Raising a lower bound a few operators at a time: 8 electrons in 6 orbitals of diaminocarbene with its C–N3 bond stretched to 2.00 Å

Diaminocarbene (CH₄N₂, SMILES N[C]N, with its heavy atoms numbered from the left), with its C–N3 bond stretched from 1.33 to 2.00 Å. Bond lengths in Å: N1–C 1.33. We keep 8 electrons in 6 atom-centred combinations of RHF/6-31G orbitals, and freeze the other 16. They are 1 = p(C→N3), 2 = sp(N3→C), 3 = pz(N1), 4 = pz(C), 5 = pz(N3), 6 = sp(C).

Let a_p and b_p remove an up and a down electron from orbital p, and E_pq = a_p†a_q + b_p†b_q. Then H = Σ h_pq E_pq + ½ Σ (pq|rs) (E_pq E_rs − δ_qr E_ps) is defined by these rounded integrals, with h_pq = h_qp and (pq|rs) = (qp|rs) = (rs|pq). Any others are set to zero. That can drop small repulsion integrals, apart from their mean field, which we add to h. With that and the rounding, this H is only a model of the active space. Energies are in millihartree.
h11 = −3014, h22 = −3341, h33 = −2487, h44 = −2843, h55 = −2798, h66 = −2966, h12 = −189, h16 = −183, h26 = −45, h34 = −100, h35 = −5, h45 = −8
(11|11) = 618, (11|22) = 379, (11|33) = 321, (11|44) = 548, (11|55) = 305, (11|66) = 537, (22|22) = 821, (22|33) = 211, (22|44) = 301, (22|55) = 622, (22|66) = 286, (33|33) = 696, (33|44) = 336, (33|55) = 181, (33|66) = 289, (44|44) = 622, (44|55) = 247, (44|66) = 565, (55|55) = 639, (55|66) = 235, (66|66) = 664
(12|12) = 9, (14|14) = 37, (15|15) = 6, (16|16) = 75, (25|25) = 80, (26|26) = 2, (34|34) = 5, (36|36) = 2, (45|45) = 2, (46|46) = 93
(11|12) = −10, (11|16) = 42, (11|26) = 2, (11|34) = −9, (11|45) = −7, (22|16) = 52, (22|26) = −12, (22|34) = −3, (22|35) = 3, (22|45) = −2, (33|12) = −7, (33|16) = −14, (33|26) = 5, (33|34) = −13, (33|35) = 2, (33|45) = −5, (44|12) = −14, (44|16) = 13, (44|26) = 3, (44|34) = −8, (44|45) = −11, (55|12) = −2, (55|16) = 35, (55|26) = −11, (55|34) = −2, (55|35) = 3, (55|45) = −5, (66|12) = −19, (66|16) = −13, (66|26) = 2, (66|34) = −13, (66|45) = −10
(12|16) = 8, (12|45) = 3, (13|14) = −2, (13|46) = −3, (14|15) = 3, (14|25) = 8, (14|36) = −2, (14|46) = 19, (15|25) = 12, (15|46) = 5, (16|26) = −7, (16|34) = −3, (16|45) = 3, (24|25) = 2, (25|46) = 9, (25|56) = −2, (36|46) = −7, (46|56) = −3

E₀ is the lowest energy of this finite-basis H for 8 electrons with total spin 0. ⟨H⟩ is linear in the moments γ_pq = ⟨E_pq⟩ and Γ(pq|rs) = ⟨E_pq E_rs⟩ − δ_qr γ_ps, the spin-free one- and two-electron reduced density matrices (RDMs). As H is real, we can take the state to be real, with γ_pq = γ_qp and Γ(pq|rs) = Γ(rs|pq) = Γ(qp|sr). Minimizing ⟨H⟩ over all values of the moments that meet a chosen set of necessary conditions is a semidefinite program, and gives a lower bound (the variational 2-RDM method, or bootstrap).

Our operators are the excitations E_pq, the triplet excitations M_pq = √6 b_p†a_q, the singlet pairs S_pq = b_q a_p + b_p a_q, the triplet pairs T_pq = √6 a_q a_p, the hole pairs S† and T†, and c_p = √2 a_p and c†. The square roots only clear fractions. Averaging a state over all directions of its spin leaves γ and Γ unchanged, so we always do so, for trial states too. Then γ and Γ determine the averages of our operators' products. Normal ordering gives
⟨E_pq†E_rs⟩ = δ_pr γ_qs + Γ(qp|rs)
⟨M_pq†M_rs⟩ = 3δ_pr γ_qs − Γ(qp|rs) − 2Γ(qs|rp)
⟨S_pq†S_rs⟩ = Γ(pr|qs) + Γ(ps|qr)
⟨T_pq†T_rs⟩ = Γ(pr|qs) − Γ(ps|qr)
For holes, add 2δ_pq w_rs + 2δ_rs w_pq − δ_ps w_rq − δ_rq w_ps to each Γ(pq|rs), where w = δ − γ.

The N-representability conditions that we impose are:
- Sum rules, two for the number of electrons and one for the total spin: Σ γ_pp = 8, Σ_r Γ(pq|rr) = 7γ_pq and Σ_r Γ(pr|rq) = −2γ_pq.
- Box bounds: 0 ≤ γ_pp ≤ 2, 0 ≤ Γ(pp|qq) ≤ 4, and any other γ is within ±1 and Γ within ±2.
- ⟨A†A⟩ ≥ 0 for each single operator A above.
- The square O†O has ⟨O†O⟩ ≥ 0 for every real combination O of the operators in a chosen basis, so that their moment matrix ⟨A†B⟩ is positive semidefinite. It has a block for each type of operator, and the constant 1 counts as type E. Complete blocks give the P (S, T), Q (S†, T†) and G (E, M) conditions.

This H is small enough to diagonalize, so we do that first. To make a trial state, we take the main kets of the exact lowest state, and optimize and round their amplitudes. This trial state, which we don't normalize, gives an upper bound. In its kets, pq creates the singlet pair a_p†b_q† + a_q†b_p†, and pp creates a_p†b_p†.
ψ = 100|22 33 55 66⟩ + 84|12 33 55 66⟩ + 59|22 34 55 66⟩ + 44|12 34 55 66⟩ + 39|11 33 55 66⟩ + 30|22 33 45 66⟩ + 19|11 34 55 66⟩ + 15|22 44 55 66⟩ + 14|12 33 45 66⟩ − 14|22 33 44 55⟩ − 14|22 35 44 66⟩ − 12|12 33 44 55⟩ + 11|12 44 55 66⟩ − 8|11 22 33 55⟩ − 6|11 33 44 55⟩ − 6|12 35 44 66⟩ − 5|11 22 34 55⟩ + 5|11 44 55 66⟩ − 4|11 26 33 55⟩ + 4|11 33 45 66⟩ − 3|11 22 33 45⟩ + 3|22 33 44 66⟩ − 2|11 35 44 66⟩ + 2|14 22 36 55⟩ + 2|16 22 33 45⟩ − |11 26 33 45⟩
Its energy is U ≈ −13861.257, and its correlation energy, counted from the determinant of its most occupied natural orbitals, is 45. The orbitals hold 0.62, 1.38, 1.63, 0.47, 1.93 and 1.97 electrons. By the gap we mean U minus the lower bound, and by a gain or loss a rise or fall of the lower bound. We also solve with complete blocks beforehand, and use that bound and E₀ to judge our progress and decide when to stop.

We start from 36 operators, and add 39 by a quick search that, after each solve, takes the candidate with the highest estimated gain per operator. That gives this basis:
Complete blocks: S, T
Block E: E11, E16, E21, E22, E26, E33, E34, E44, E55, E61
Block M: M12, M22
Block S†: all but S13†, S23†, S26†, S33†, S35†, S36† and S46†
Block T†: all but T13†, T34†, T35† and T46†
Block c†: c3†, c4†
The bound is then −13932.9.

At each step we look for single operators or small groups that would rule out the current minimizer, and shortlist them, mainly by cheap estimates that use ψ. We try each candidate by solving again, and keep the one that raises the bound most per operator. Those that we show or work through are picked afterwards: the winner, and a sample that favours large gains and violations. Choices are made before rounding, and ties or very near ties are broken arbitrarily. Gains, losses and computed bounds follow from the rounded gaps, so a very small gain or loss shows as zero. Moments, matrix entries, weights and other diagnostics are each rounded from unrounded values, so they can disagree in the last digits, or show as zero when small. Numbers are computed in floating point unless they are called proved. Proved bounds are rounded outwards, and the windows between them come from the printed numbers, as do percentages. By the minimizer we mean the optimal moments, taken near their analytic centre if they aren't unique.

The dual solution is a certificate: it writes ⟨H⟩ as the bound plus nonnegative terms, such as weighted squares. A term's slack is its value in ψ, so the slacks add up to the gap and show where the bound, or ψ, falls short. In a tight certificate, an operator's square can therefore have a large weight only if the operator nearly annihilates ψ. A certificate's split into squares isn't unique, so squares that we quote in different places can come from different splits. If a square averages to −v at the minimizer, forcing it up to zero should raise the bound by about kv²/2, where k is its stiffness. A new operator often gains more than that, since it allows other squares too. One extra solve gives the stiffness of every square: 1/k = gᵀ(∇²Φ)⁻¹g, where g is the gradient of that average with respect to the independent moments, and Φ = −μ Σ log det is the interior-point solver's barrier, summed over the blocks and scalar inequalities, at the central path's point with μ = gap/200.

Step 1. The gap is 71.6. We try 30 candidates, and show 13.
Slack in each block or other part of the certificate, leaving out any that rounds to zero: single operators 11, E 17, S 18, S† 11, T 5, T† 4, c† 6.
(a) The minimizer has Γ(22|55) = 2.33 (2.65 in ψ) and Γ(55|55) = 1.53 (1.86 in ψ). For A = E22, B = E55, C = E21 and D = 1,
⟨A†A⟩ = γ22 + Γ(22|22) = 2.233
⟨A†B⟩ = Γ(22|55) = 2.327, ⟨B†B⟩ = γ55 + Γ(55|55) = 3.294
⟨A†C⟩ = γ12 + Γ(12|22) = 1.422, ⟨B†C⟩ = Γ(12|55) = 1.547, ⟨C†C⟩ = γ11 + Γ(12|21) = 1.17
⟨A†D⟩ = γ22 = 1.390, ⟨B†D⟩ = γ55 = 1.765, ⟨C†D⟩ = γ12 = 0.805, ⟨D†D⟩ = 1
So O = A + 0.9B − 0.8C − 2.2D has ⟨O†O⟩ = −0.10, against 0.093 in ψ.
Adding the constant would give the enlarged matrix the lowest eigenvalue −0.026, whose eigenvector's square has stiffness 17000, which suggests a gain of 5.7. It gains 10.4.
(b) The minimizer has Γ(11|22) = 0.813 (0.53 in ψ), γ11 = 0.72, γ12 = 0.805, γ22 = 1.390, Γ(11|11) = 0.15, Γ(11|12) = 0.255, Γ(12|21) = 0.442, Γ(12|22) = 0.617 and Γ(22|22) = 0.843. For O = M22 + 0.5 M11 + 0.4 M12,
⟨O†O⟩ = [3γ22 − 3Γ(22|22)] + 0.25[3γ11 − 3Γ(11|11)] + 0.16[3γ22 − 2Γ(11|22) − Γ(12|21)] − [Γ(11|22) + 2Γ(12|21)] − 2.4Γ(12|22) + 0.4[3γ12 − 3Γ(11|12)] = 1.641 + 0.428 + 0.336 − 1.697 − 1.481 + 0.660 = −0.113, against 0.013 in ψ.
Adding M11 would give eigenvalue −0.085 and stiffness 200, so we expect 0.7. It gains 0.7.
Gains from other candidates: E12 → 4.4; E43 → 4.8; E53 and E66 → 18.4; E66 → 10.4; M36, M46 and M56 → 9.2; M63 and M65 → 5.6; S36† → 6.9; S46† → 7.2; T34† → 1.3; T35† → 0.5; c5† → 1.8.
We keep the constant.

Step 2. The gap is 61.2. We try 29 candidates, and show 10.
Terms with most slack, taking at most one from each block: the square of E55 + 0.91 E22 − 0.6 E21 − 2.95 + … with weight 112 has 10; the square of S36 − 0.86 S46 − 0.54 S24 + 0.51 S14 + … with weight 3.7 has 6.
The off-diagonal moments that lower the minimizer's energy most, relative to ψ, are γ16 = 0.11 (0.02 in ψ; coefficient −366 in ⟨H⟩, counting every term with this moment), Γ(45|66) = 1.16 (0.62 in ψ; coefficient −20 in ⟨H⟩), Γ(16|33) = 0.30 (0.04 in ψ; coefficient −28 in ⟨H⟩) and Γ(46|64) = −0.52 (−0.44 in ψ; coefficient 93 in ⟨H⟩).
The minimizer has γ44 = 0.65 (0.47 in ψ) and Γ(26|54) = −0.27 (0.00 in ψ; coefficient 0 in ⟨H⟩). For A = T25† and B = T46†,
⟨A†A⟩ = 6 − 3γ22 − 3γ55 + Γ(22|55) − Γ(25|52) = 0.04
⟨A†B⟩ = Γ(24|56) − Γ(26|54) = 0.46, ⟨B†B⟩ = 6 − 3γ44 − 3γ66 + Γ(44|66) − Γ(46|64) = 0
So O = A − B has ⟨O†O⟩ = −0.88, against 0.051 in ψ.
Adding T46† would give eigenvalue −0.62 and stiffness 4.1, so we expect 0.8. It gains 2.9.
Other candidates:
add | lowest eigenvector of the enlarged matrix | eigenvalue −v | eigenvector's square in ψ | k | kv²/2 | gain
E12 | 0.5 E26 − 0.4 E11 + 0.4 E12 + 0.3 E16 + … | −0.12 | 0.058 | 670 | 4.8 | 12.8
E35 | 0.6 E35 − 0.5 E61 + 0.5 E33 − 0.3 E11 + … | −0.38 | 0.16 | 8.0 | 0.6 | 6.1
E43 | 0.6 E33 − 0.4 E44 − 0.4 E34 + 0.3 E43 + … | −0.11 | 0.047 | 440 | 2.7 | 10.3
M36, M46, M56 | 0.7 M56 + 0.6 M36 + 0.4 M46 | −3.1 | 0.06 | 4.3 | 21 | 10.1
S36† | 0.7 S56† − 0.7 S36† − 0.06 S15† − 0.03 S25† + … | −1.4 | <0.01 | 15 | 15 | 5.5
T13† | 0.6 T13† + 0.5 T15† + 0.4 T14† + 0.3 T23† + … | −0.56 | 0.038 | 6.6 | 1.0 | 4.6
T34† | 0.7 T34† − 0.5 T26† − 0.4 T16† − 0.1 T45† + … | −1.9 | <0.01 | 0.79 | 1.4 | 1.8
T35† | 0.7 T35† − 0.6 T26† − 0.4 T16† + 0.07 T45† + … | −2.2 | <0.01 | 0.29 | 0.7 | 1.1
c5† | 0.6 c3† + 0.6 c5† + 0.5 c4† | −0.21 | 0.023 | 120 | 2.6 | 3.2
We keep E12, which moves an electron from sp(N3→C) to p(C→N3).

Step 3. The gap is 48.4. We try 30 candidates, and show 13.
(a) The minimizer has Γ(36|36) = −0.21 (−0.02 in ψ; coefficient 2 in ⟨H⟩), Γ(33|33) = 1.14 (1.27 in ψ), γ33 = 1.57, γ66 = 1.90 and Γ(66|66) = 1.88. For O = S33† + 0.8 S66†,
⟨O†O⟩ = [4 − 4γ33 + 2Γ(33|33)] + 0.64[4 − 4γ66 + 2Γ(66|66)] + 3.2Γ(36|36) = 0.00 + 0.10 − 0.67 = −0.57, against 0.009 in ψ.
Adding S33† would give eigenvalue −0.55 and stiffness 1.3, so we expect 0.2. It gains 9.0.
(b) The minimizer has Γ(35|66) = 0.80 (−0.31 in ψ; coefficient 0 in ⟨H⟩) and Γ(45|66) = 1.13 (0.62 in ψ; coefficient −20 in ⟨H⟩). For A = M56, B = M36 and C = M46,
⟨A†A⟩ = 3γ66 − 2Γ(55|66) − Γ(56|65) = 0.43
⟨A†B⟩ = −2Γ(35|66) − Γ(36|65) = −2.31, ⟨B†B⟩ = 3γ66 − 2Γ(33|66) − Γ(36|63) = 1.10
⟨A†C⟩ = −2Γ(45|66) − Γ(46|65) = −1.99, ⟨B†C⟩ = −2Γ(34|66) − Γ(36|64) = −2.46, ⟨C†C⟩ = 3γ66 − 2Γ(44|66) − Γ(46|64) = 4.12
So O = A + 0.9B + 0.6C has ⟨O†O⟩ = −6.4, against 0.12 in ψ.
Adding M36, M46 and M56 would give eigenvalue −3.0 and stiffness 3.8, so we expect 17. They gain 8.2, though none of them helps alone.
Gains from other candidates: E43 → 6.8; E53 and E66 → 7.7; E62 → 3.8; E63 and E65 → 4.0; M11 → 0.7; M53 and M66 → 4.6; S13† → 0.9; S36† → 6.0; S46† → 5.8; T34† → 1.3; c5† → 1.8.
We keep S33†, which puts a singlet pair into pz(N1). To see why S33† and S44† go together, note that S33†|12 44 55 66⟩ = S44†|12 33 55 66⟩. These kets have amplitudes 11 and 84 in ψ, so they cancel in S33† − 0.13 S44†. Its square averages to 0.00050 in ψ, against 0.043 for S33† alone. The new certificate has S33† in the square of S33† + 0.12 S34† − 0.07 S44† + …, with weight 121, and its cross terms with S33† supply −56 of the coefficient −200 of γ34 in ⟨H⟩.

Step 4. The gap is 39.4. We try 29 candidates.
Slack by part: single operators 1.2, E 9.9, S 16.9, S† 6.4, T 3.5, T† 1.5.
Off the diagonal, the energy is lowered most by γ16 = 0.10 (0.02 in ψ; coefficient −366 in ⟨H⟩), Γ(45|66) = 1.15 (0.62 in ψ; coefficient −20 in ⟨H⟩), Γ(16|33) = 0.25 (0.04 in ψ; coefficient −28 in ⟨H⟩) and Γ(16|16) = −0.15 (−0.07 in ψ; coefficient 75 in ⟨H⟩).
As a check, we then solve for each operator not yet in block E, with these gains: E13 → 0.0; E14 → 0.0; E15 → 0.0; E23 → 0.0; E24 → 0.0; E25 → 0.0; E31 → 0.0; E32 → 0.0; E35 → 7.2; E36 → 0.0; E41 → 0.0; E42 → 0.0; E43 → 3.6; E45 → 2.8; E46 → 0.0; E51 → 0.0; E52 → 0.0; E53 → 8.2; E54 → 5.0; E56 → 0.0; E62 → 3.4; E63 → 0.0; E64 → 0.0; E65 → 0.0; E66 → 0.0.
The best of these is also the best of our candidates. We keep E53, which moves an electron from pz(N1) to pz(N3).

Step 5. The gap is 31.2. We try 30 candidates, and show 14.
(a) The minimizer has Γ(11|22) = 0.67 (0.53 in ψ), Γ(11|11) = 0.16 (0.11 in ψ), Γ(22|22) = 0.900 (0.869 in ψ), γ11 = 0.65, γ22 = 1.41 and Γ(12|21) = 0.50. For O = M11 + M22,
⟨O†O⟩ = [3γ11 − 3Γ(11|11)] + [3γ22 − 3Γ(22|22)] − 2[Γ(11|22) + 2Γ(12|21)] = 1.47 + 1.53 − 3.34 = −0.34, against 0.004 in ψ.
Adding M11 would give eigenvalue −0.18 and stiffness 170, so we expect 2.8. It gains 2.2.
(b) The minimizer has γ35 = −0.089 (−0.15 in ψ; coefficient −10 in ⟨H⟩), Γ(34|53) = −0.47 (−0.37 in ψ; coefficient 0 in ⟨H⟩), Γ(33|35) = −0.20 (−0.14 in ψ; coefficient 4 in ⟨H⟩), γ33 = 1.638, γ34 = 0.722, Γ(33|33) = 1.30, Γ(33|34) = 0.64, Γ(34|43) = 0.17 and Γ(35|53) = −1.41. For O = E53 + 0.7 E33 + 0.6 E43 − 1.5,
⟨O†O⟩ = [γ33 + Γ(35|53)] + 0.49[γ33 + Γ(33|33)] + 0.36[γ33 + Γ(34|43)] + 2.25 + 1.4Γ(33|35) + 1.2Γ(34|53) − 3γ35 + 0.84Γ(33|34) − 2.1γ33 − 1.8γ34 = 4.57 (diagonal) − 4.78 (cross terms) = −0.21, against 0.062 in ψ.
Adding E43 would give eigenvalue −0.19 and stiffness 57, so we expect 1.0. It gains 4.5.
Gains from other candidates: E54 → 3.4; E62 → 3.9; M21 → 1.9; M32, M42 and M65 → 0.1; M61 → 0.1; S13† → 2.8; S26† → 4.0; S46† → 2.4; T34† → 1.9; T35† → 0.5; T46† → 1.7; c5† → 1.3.
We keep E43, which moves an electron from pz(N1) to pz(C).

Step 6. The gap is 26.71. We try 28 candidates, and show 9.
Slack by part: single operators 0.8, E 8.1, S 7.6, S† 5.5, T 3.0, T† 1.7.
(a) The minimizer has Γ(26|53) = 0.34 (0.00 in ψ; coefficient 0 in ⟨H⟩), γ22 = 1.40, γ33 = 1.63, Γ(26|62) = −1.35 and Γ(35|53) = −1.45. For O = E62 − 0.8 E53,
⟨O†O⟩ = [γ22 + Γ(26|62)] + 0.64[γ33 + Γ(35|53)] − 1.6Γ(26|53) = 0.05 + 0.12 − 0.54 = −0.37, against 0.079 in ψ.
Adding E62 would give eigenvalue −0.31 and stiffness 30, so we expect 1.4. It gains 3.92.
(b) The minimizer has Γ(25|64) = −0.14 (0.00 in ψ; coefficient 18 in ⟨H⟩) and Γ(24|65) = −0.13 (0.00 in ψ; coefficient 0 in ⟨H⟩). For A = S26†, B = S45† and C = S44†,
⟨A†A⟩ = 2 − γ22 − γ66 + Γ(22|66) + Γ(26|62) = 0
⟨A†B⟩ = Γ(24|65) + Γ(25|64) = −0.27, ⟨B†B⟩ = 2 − γ44 − γ55 + Γ(44|55) + Γ(45|54) = 0.24
⟨A†C⟩ = 2Γ(24|64) = −0.21, ⟨B†C⟩ = −2γ45 + 2Γ(44|45) = −0.67, ⟨C†C⟩ = 4 − 4γ44 + 2Γ(44|44) = 2.06
So O = A + 0.9B + 0.3C has ⟨O†O⟩ = −0.59, against 0.041 in ψ.
Adding S26† would give eigenvalue −0.37 and stiffness 19, so we expect 1.3. It gains 4.12.
(c) The minimizer has Γ(24|63) = −0.52 (0.00 in ψ; coefficient 0 in ⟨H⟩) and Γ(23|64) = 0.45 (0.00 in ψ; coefficient 0 in ⟨H⟩). For A = T26† and B = T34†,
⟨A†A⟩ = 6 − 3γ22 − 3γ66 + Γ(22|66) − Γ(26|62) = 0.04
⟨A†B⟩ = Γ(23|64) − Γ(24|63) = 0.97, ⟨B†B⟩ = 6 − 3γ33 − 3γ44 + Γ(33|44) − Γ(34|43) = 0
So O = A − B has ⟨O†O⟩ = −1.9, against 0.03 in ψ.
Adding T34† would give eigenvalue −1.2 and stiffness 1.4, so we expect 1.0. It gains 1.03.
Gains from other candidates: E45 → 0.49; M11 → 0.99; M43, M53 and M62 → 0.89; S35† → 0.62; S46† → 2.84; T46† → 0.85.
We keep S26†, which puts a singlet pair into sp(N3→C) and sp(C). Since S26† puts an electron into the nearly full sp(C), it nearly annihilates ψ, and its square averages to only 0.010 there. The new certificate has S26† in the square of S26† + 0.45 S22† − 0.32 S16† − 0.27 S66† + …, with weight 31, and its cross terms with S26† supply −20 of the coefficient −38 of Γ(12|66) in ⟨H⟩.

Step 7. The gap is 22.59. We try 25 candidates, and show 7.
Terms with most slack: the square of E22 + 0.81 E55 + 0.41 E61 − 3.68 + … with weight 215 has 3.4; the square of S66† + 0.43 S16† + 0.35 S11† + 0.31 S12† + … with weight 52 has 2.7; the square of S14 + 0.65 S46 − 0.36 S24 − 0.24 S36 + … with weight 42 has 1.8.
(a) The minimizer has Γ(16|54) = −0.088 (0.00 in ψ; coefficient 6 in ⟨H⟩), Γ(22|45) = 0.70 (0.47 in ψ; coefficient −4 in ⟨H⟩), Γ(16|22) = 0.11 (0.02 in ψ; coefficient 104 in ⟨H⟩), γ11 = 0.63, γ22 = 1.40, γ44 = 0.54, Γ(16|61) = −0.58, Γ(22|22) = 0.88 and Γ(45|54) = −0.30. For O = E54 + 0.9 E61 − 0.3 E22,
⟨O†O⟩ = [γ44 + Γ(45|54)] + 0.81[γ11 + Γ(16|61)] + 0.09[γ22 + Γ(22|22)] + 1.8Γ(16|54) − 0.6Γ(22|45) − 0.54Γ(16|22) = 0.240 + 0.041 + 0.205 − 0.158 − 0.420 − 0.059 = −0.151, against 0.056 in ψ.
Adding E54 would give eigenvalue −0.16 and stiffness 50, so we expect 0.64. It gains 4.09.
(b) The minimizer has Γ(46|65) = −0.63 (−0.31 in ψ; coefficient −6 in ⟨H⟩) and γ45 = 0.43 (0.31 in ψ; coefficient −16 in ⟨H⟩). For A = S46† and B = S56†,
⟨A†A⟩ = 2 − γ44 − γ66 + Γ(44|66) + Γ(46|64) = 0
⟨A†B⟩ = −γ45 + Γ(45|66) + Γ(46|65) = −0.22, ⟨B†B⟩ = 2 − γ55 − γ66 + Γ(55|66) + Γ(56|65) = 0.00
So O = A + B has ⟨O†O⟩ = −0.44, against 0.004 in ψ.
Adding S46† would give eigenvalue −0.35 and stiffness 33, so we expect 2.0. It gains 2.57.
Gains from other candidates: M11 → 1.02; M53 and M62 → 0.63; S23† → 0.29; S35† → 0.55; T34† → 1.08.
We keep E54, which moves an electron from pz(C) to pz(N3).

Step 8. The gap is 18.50. We try 26 candidates.
As a check, we then solve for each operator not yet in block M, with these gains: M11 → 1.03; M13 → 0.00; M14 → 0.00; M15 → 0.00; M16 → 0.00; M21 → 0.83; M23 → 0.00; M24 → 0.00; M25 → 0.00; M26 → 0.00; M31 → 0.00; M32 → 0.00; M33 → 0.00; M34 → 0.00; M35 → 0.01; M36 → 0.00; M41 → 0.00; M42 → 0.00; M43 → 0.00; M44 → 0.00; M45 → 0.00; M46 → 0.00; M51 → 0.00; M52 → 0.00; M53 → 0.00; M54 → 0.00; M55 → 0.00; M56 → 0.00; M61 → 0.00; M62 → 0.26; M63 → 0.00; M64 → 0.00; M65 → 0.00; M66 → 0.02.
And for each not yet in block S†: S13† → 0.44; S23† → 0.39; S35† → 1.25; S36† → 0.33; S46† → 2.13.
And for each not yet in block T†: T13† → 0.71; T34† → 0.77; T35† → 0.11; T46† → 1.05.
The best of these is also the best of our candidates. We keep S46†, which puts a singlet pair into pz(C) and sp(C). Since S46† puts an electron into the nearly full sp(C), it nearly annihilates ψ, and its square averages to only 0.0054 there. The new certificate has S46† in the square of S46† + 0.08 S14† + 0.03 S24† + 0.03 S56† + …, with weight 107, and its cross terms with S46† supply 16 of the coefficient 38 of Γ(14|46) in ⟨H⟩.

Step 9. The gap is 16.37. We try 22 candidates, and show 9.
Slack by part: single operators 0.2, E 5.5, S 4.3, S† 5.0, T 0.7, T† 0.7.
add | eigenvector | −v | in ψ | k | kv²/2 | gain
E14, E24, E36 | 0.6 E24 + 0.6 E36 + 0.5 E14 | −0.42 | 0.14 | 11 | 1.0 | 0.62
E24, E36, E65 | 0.6 E36 + 0.6 E65 + 0.5 E24 | −0.47 | 0.17 | 3.2 | 0.35 | 0.33
E35 | 0.4 E21 − 0.4 E22 + 0.4 E34 − 0.4 E35 + … | −0.049 | 0.019 | 69 | 0.08 | 0.52
E45 | 0.5 E34 − 0.5 E53 − 0.4 E55 − 0.2 E45 + … | −0.024 | 0.013 | 460 | 0.13 | 0.94
E62 | 0.7 E62 − 0.4 E54 + 0.3 E33 − 0.3 E61 + … | −0.068 | 0.010 | 82 | 0.19 | 1.66
M11 | 0.7 M22 + 0.7 M11 + … | −0.079 | 0.0023 | 400 | 1.2 | 1.22
S35† | 0.7 S35† + 0.7 S66† + 0.1 S26† + 0.09 S16† + … | −0.89 | 0.003 | 0.72 | 0.29 | 0.84
S36† | 0.7 S36† − 0.4 S46† − 0.4 S15† − 0.4 S56† + … | −0.076 | 0.0014 | 39 | 0.11 | 0.66
T34† | 0.7 T34† − 0.6 T26† − 0.4 T16† + … | −1.2 | <0.01 | 2.4 | 1.7 | 0.70
We keep E62, which moves an electron from sp(N3→C) to sp(C).

Step 10. The gap is 14.71. We try 24 candidates, and show 10.
Terms with most slack: the square of E22 + 0.8 E33 + 0.77 E55 − 4.43 + … with weight 116 has 2.8; the square of S24† + 0.8 S14† − 0.39 S25† + 0.22 S56† + … with weight 27 has 1.5.
add | eigenvector | −v | in ψ | k | kv²/2 | gain
E32, E64 | 0.8 E64 − 0.7 E32 | −0.37 | 0.13 | 13 | 0.89 | 0.37
E45 | 0.5 E34 − 0.4 E53 + 0.4 E44 − 0.1 E45 + … | −0.017 | 0.012 | 770 | 0.11 | 0.86
M11 | 0.7 M22 + 0.7 M11 + 0.03 M12 | −0.058 | 0.0024 | 480 | 0.81 | 0.93
M56, M63 | 0.7 M63 − 0.7 M56 | −1.3 | 0.10 | 0.21 | 0.18 | 0.05
S13† | 0.7 S13† − 0.6 S56† − 0.3 S25† − 0.2 S24† + … | −0.30 | 0.009 | 7.5 | 0.34 | 0.38
S23† | 0.7 S23† + 0.5 S15† + 0.5 S25† + 0.09 S24† + … | −0.16 | 0.008 | 16 | 0.20 | 0.23
S35† | 0.7 S35† + 0.7 S66† + 0.1 S26† + 0.07 S16† + … | −1.0 | <0.01 | 0.53 | 0.27 | 0.56
T13† | 0.7 T13† − 0.6 T56† + 0.3 T23† + 0.2 T14† + … | −0.25 | 0.014 | 2.7 | 0.08 | 0.83
T34† | 0.7 T34† − 0.6 T26† − 0.4 T16† + … | −1.1 | <0.01 | 2.8 | 1.7 | 0.64
T35† | 0.7 T35† − 0.6 T26† − 0.4 T16† + … | −0.48 | 0.001 | 0.15 | 0.02 | 0.07
We keep M11, which flips the spin in p(C→N3). The sum M11 + M22 is √6 times the spin-lowering operator of p(C→N3) and sp(N3→C) together, whose spins largely cancel: its square averages to 0.004 in ψ, against 1.5 for M11 alone. The new certificate has M11 in the square of M22 + 0.89 M11 + 0.09 M12, with weight 18, and its cross terms with M11 supply −9.1 of the coefficient −20 of Γ(11|12) in ⟨H⟩.

Step 11. The gap is 13.78. We try 31 candidates, and show 10.
(a) The minimizer has Γ(23|46) = 0.10 (0.01 in ψ; coefficient 0 in ⟨H⟩). For A = S36†, B = S24† and C = S14†,
⟨A†A⟩ = 2 − γ33 − γ66 + Γ(33|66) + Γ(36|63) = 0
⟨A†B⟩ = Γ(23|46) + Γ(26|43) = 0.12, ⟨B†B⟩ = 2 − γ22 − γ44 + Γ(22|44) + Γ(24|42) = 0.54
⟨A†C⟩ = Γ(13|46) + Γ(16|43) = −0.03, ⟨B†C⟩ = −γ12 + Γ(12|44) + Γ(14|42) = −0.70, ⟨C†C⟩ = 2 − γ11 − γ44 + Γ(11|44) + Γ(14|41) = 0.93
So O = A − 0.8B − 0.5C has ⟨O†O⟩ = −0.14, against 0.018 in ψ.
Adding S36† would give eigenvalue −0.10 and stiffness 91, so we expect 0.46. It gains 0.94.
(b) The minimizer has Γ(15|36) = 0.35 (0.01 in ψ; coefficient 0 in ⟨H⟩). For A = T56†, B = T13† and C = T14†,
⟨A†A⟩ = 6 − 3γ55 − 3γ66 + Γ(55|66) − Γ(56|65) = 0.04
⟨A†B⟩ = Γ(15|36) − Γ(16|35) = 0.36, ⟨B†B⟩ = 6 − 3γ11 − 3γ33 + Γ(11|33) − Γ(13|31) = 0.70
⟨A†C⟩ = Γ(15|46) − Γ(16|45) = −0.13, ⟨B†C⟩ = −3γ34 + Γ(11|34) − Γ(13|41) = −1.44, ⟨C†C⟩ = 6 − 3γ11 − 3γ44 + Γ(11|44) − Γ(14|41) = 3.11
So O = A − 0.9B − 0.4C has ⟨O†O⟩ = −0.48, against 0.041 in ψ.
Adding T13† would give eigenvalue −0.29 and stiffness 2.6, so we expect 0.11. It gains 1.22.
(c) The minimizer has Γ(36|56) = −0.24 (−0.02 in ψ; coefficient 0 in ⟨H⟩), γ33 = 1.63, γ66 = 1.94, Γ(33|66) = 3.16, Γ(36|63) = −1.59, Γ(55|66) = 3.72 and Γ(56|65) = −1.85. For O = M63 − 0.9 M56,
⟨O†O⟩ = [3γ33 − 2Γ(33|66) − Γ(36|63)] + 0.81[3γ66 − 2Γ(55|66) − Γ(56|65)] + 5.4Γ(36|56) = 0.16 + 0.19 − 1.30 = −0.95, against 0.17 in ψ.
Adding M56 and M63 would give eigenvalue −0.51 and stiffness 0.17, so we expect 0.02. They gain 0.00. The new minimizer satisfies this square mainly by moving Γ(36|56) from −0.24 to −0.06.
Gains from other candidates: E14, E24 and E36 → 0.57; E24 and E36 → 0.11; E35 → 0.53; M46, M56 and M63 → 0.04; S13† → 0.31; T34† → 0.60; T35† → 0.02.
We keep T13†, which puts a triplet pair into p(C→N3) and pz(N1). The operator T13† + 1.5 T23† puts an electron into the bonding combination of p(C→N3) and sp(N3→C), φ1 + 1.5φ2 (where φ_p is orbital p), which already holds 1.97 electrons. So its square averages to only 0.045 in ψ, against 0.79 for T13† alone. The new certificate has T13† in the square of T23† + 0.84 T13† + 0.33 T36† + 0.17 T14† + …, with weight 12, and its cross terms with T13† supply −60 of the coefficient −378 of γ12 in ⟨H⟩.

Step 12. The gap is 12.56. We try 29 candidates, and show 7.
Off the diagonal, the energy is lowered most by γ16 = 0.040 (0.016 in ψ; coefficient −366 in ⟨H⟩), Γ(46|46) = −0.21 (−0.16 in ψ; coefficient 93 in ⟨H⟩) and Γ(16|16) = −0.12 (−0.07 in ψ; coefficient 75 in ⟨H⟩).
add | eigenvector | −v | in ψ | k | kv²/2 | gain
E32, E42, E64 | 0.7 E64 − 0.7 E32 − 0.2 E42 | −0.37 | 0.040 | 15 | 1.0 | 0.38
M21 | 0.7 M21 + 0.7 M11 + 0.2 M22 − 0.1 M12 | −0.025 | 0.0023 | 1400 | 0.44 | 0.58
M36, M46, M65 | 0.7 M65 − 0.7 M36 − 0.3 M46 | −0.59 | 0.083 | 0.21 | 0.04 | 0.00
S35† | 0.7 S35† + 0.7 S66† + 0.1 S26† + 0.08 S11† + … | −0.49 | 0.003 | 0.45 | 0.05 | 0.89
T34† | 0.7 T34† − 0.6 T26† − 0.4 T16† + … | −1.0 | <0.01 | 3.1 | 1.6 | 0.58
T35† | 0.7 T35† − 0.6 T26† − 0.4 T16† + 0.03 T45† | −0.52 | 0.001 | 0.15 | 0.02 | 0.05
T46† | 0.7 T46† + 0.4 T36† − 0.3 T14† − 0.3 T24† + … | −0.058 | 0.020 | 180 | 0.30 | 0.60
We keep S35†, which puts a singlet pair into pz(N1) and pz(N3).

In tables, O combines the new operators, and perhaps some already in the basis, so that its square has a negative average at the minimizer.

Steps 13 to 26, showing only what we keep:
step | gap | add | O | ⟨O†O⟩ | in ψ | gain
13 | 11.67 | T34† | T26† − T34† | −1.6 | 0.03 | 0.69
14 | 10.98 | S36† | S36† − 0.8 S56† | −0.063 | 0.0017 | 0.64
15 | 10.34 | S23† | S56† + 0.9 S23† | −0.13 | 0.10 | 2.09
16 | 8.25 | S13† | S13† + S56† + 0.6 S14† | −0.11 | 0.034 | 1.03
17 | 7.22 | T46† | T46† − 0.9 T15† + 0.5 T13† | −0.076 | 0.015 | 0.40
18 | 6.82 | T35† | T34† + T35† | −0.063 | 0.0005 | 0.32
19 | 6.50 | M16, M26 | M11 + M22 − 0.4 M26 − 0.3 M16 | −0.032 | 0.018 | 0.60
20 | 5.90 | M66 | M66 + 0.2 M26 + 0.17 M16 | −0.012 | 0.0072 | 0.38
21 | 5.52 | M21, M61 | M11 + M21 − 0.5 M61 − 0.45 M12 − 0.1 M26 | −0.031 | 0.016 | 0.46
22 | 5.06 | M34 | M21 + 0.6 M34 − 0.4 M22 | −0.041 | 0.043 | 0.20
23 | 4.86 | M44 | M34 − 0.5 M11 + 0.5 M61 + 0.32 M12 + 0.3 M44 + 0.1 M26 | −0.024 | 0.043 | 0.24
24 | 4.62 | M54 | M54 + 0.8 M22 + 0.74 M11 + 0.2 M44 | −0.017 | 0.015 | 0.19
25 | 4.43 | M62 | M66 − 0.3 M62 + 0.2 M11 + 0.2 M22 | −0.0032 | 0.0067 | 0.13
26 | 4.30 | E45 | (no short one found with round coefficients and a sizeable violation) | – | – | 0.12

With 28 operators added, the bound is −13865.44 and the gap is 4.18. We stop here to keep the program small.

To judge what completing one block would gain, we can add up kv²/2 over the negative eigenvectors that it would have at the last minimizer:
block | lowest eigenvalue | Σ kv²/2 | gain
E | −0.010 | 0.28 | 0.61
M | −0.014 | 0.27 | 0.51
Completing every block, which gives all of P, Q and G, would leave a gap of 3.22. Adding the T1 and T2 conditions as well, ⟨O†O + OO†⟩ ≥ 0 for every cubic O, would leave 1.090.

To see which of the first 18 choices still matter, we take each out of the final basis in turn:
operators | gain when added | loss if removed now
1 | 10.4 | 3.00
E12 | 12.8 | 2.85
S33† | 9.0 | 6.81
E53 | 8.2 | 0.13
E43 | 4.5 | 0.65
S26† | 4.12 | 2.36
E54 | 4.09 | 0.67
S46† | 2.13 | 1.29
E62 | 1.66 | 0.09
M11 | 0.93 | 0.99
T13† | 1.22 | 0.71
S35† | 0.89 | 1.05
T34† | 0.69 | 0.64
S36† | 0.64 | 0.85
S23† | 2.09 | 1.30
S13† | 1.03 | 0.68
T46† | 0.40 | 0.25
T35† | 0.32 | 0.14

The sum-of-squares certificate for the conditions that we chose, rounded to rational numbers and verified in exact arithmetic, proves E₀ ≥ −13865.44. These are some of its main squares:
weight | operator | slack
174 | E22 − 0.78 E21 + 0.71 E55 − 2.31 + … | 0.42
149 | S66† + 0.18 S16† + 0.16 S26† + 0.14 S44† + … | 0.40
108 | E34 − 0.59 E33 + 0.51 E44 + 0.36 + … | 0.25
95 | S22† + 0.63 S12† + 0.15 S11† + 0.07 S26† + … | 0.03
20 | M11 + 0.56 M21 + 0.46 M22 − 0.34 M26 + … | 0.24
16 | S44 − 0.79 S34 + 0.32 S11 − 0.3 S45 + … | 0.17
The operator E22 − 1.5 E21 takes an electron from the antibonding combination of sp(N3→C) and p(C→N3), φ2 − 1.5φ1, which holds only 0.04 electrons. So its square averages to only 0.16 in ψ, against 2.3 for E22 alone.

With the trial state, we have proved −13865.44 ≤ E₀ ≤ −13861.25, a window of 4.19, or 9.3% of ψ's correlation energy. Our earlier diagonalization gave E₀ ≈ −13862.33, so the lower bound is off by 3.11 and the upper by 1.08.